Onsager's bound for 34 line charges in a round harmonic trap

34 classical line charges (or point vortices) move in a plane: 12 of kind A (charge q = 1, stiffness s = 1), 8 of kind B (charge q = 1, stiffness s = 2), 6 of kind C (charge q = 1, stiffness s = 3) and 8 of kind D (charge q = 1, stiffness s = 4). A pair at distance r has the energy −qq′ ln r, and the trap gives each particle qsρ²/2, where ρ is its distance from the centre. Enclose the lowest energy E₀.

Bounds are rounded outwards (lower ones down, upper ones up). Percentage gaps come from the printed bounds.

Onsager's idea is to smear each charge over a disc of radius a. By Newton's theorem that can only lower the repulsions, and it adds the self-energy q²(1/8 − ½ ln a). The result is a charged fluid, whose energy is convex in its density, so it can't lie below the fluid's equilibrium.

The fluid. A layer that encloses the charge y balances at ρ² = y/s, and adds (y/2)(1 − ln(y/s)) per unit charge, whose integral is y²(3/8 − ¼ ln(y/s)). Stiffer kinds lie inside, with empty gaps between them.
kind | y | ρ | energy
D | 0 to 8 | 0 to 1.414 | 12.91
C | 8 to 14 | 1.633 to 2.16 | −10.29
B | 14 to 22 | 2.646 to 3.317 | −86.80
A | 22 to 34 | 4.69 to 5.831 | −393.10
The total is −477.28.

Smearing also raises a particle's trap energy by (1/4)qsa². The two costs are least at a² = q/s, when the disc has the fluid's density, and then total q²(3/8 − ½ ln a). The table uses the unrounded a.
kind | a | cost each | cost in all
A | 1 | 0.375 | 4.50
B | 0.7071 | 0.54829 | 4.39
C | 0.5774 | 0.64965 | 3.90
D | 0.5 | 0.72157 | 5.77
Subtracting 18.56 gives E₀ ≥ −495.84.

The best of 300 numerical descents gives −495.84 ≤ E₀ ≤ −493.35. Its particles lie at these ρ:
kind | fluid | crystal | 2a | median distance to the nearest particle of any kind
A | 4.69–5.83 | 12 at 5.23–5.26 | 2.00 | 2.45
B | 2.65–3.32 | 8 at 2.91–2.96 | 1.41 | 1.42
C | 1.63–2.16 | 6 at 1.87–1.90 | 1.15 | 1.04
D | 0.00–1.41 | 1 at 0.01, 5 at 0.86–0.98, 2 at 1.21 | 1.00 | 0.89

Overlapping discs account for 0.2% of the gap (uncertified, from unrounded values): 5 CD pairs within 1.08, the closest at 1.01 (under 0.1%) and 12 DD pairs within 1.00, the closest at 0.84 (0.2%). The rest is the smeared crystal's energy above the fluid's. Relative to Σq² = 34, the gap is 7.3%. Other shapes, each at its best size, do no better:
smearing | lower bound | gap
hollow rings | −497.48 | 12%
Gaussian clouds | −496.49 | 9.2%
discs of one radius, 0.66 | −497.09 | 11%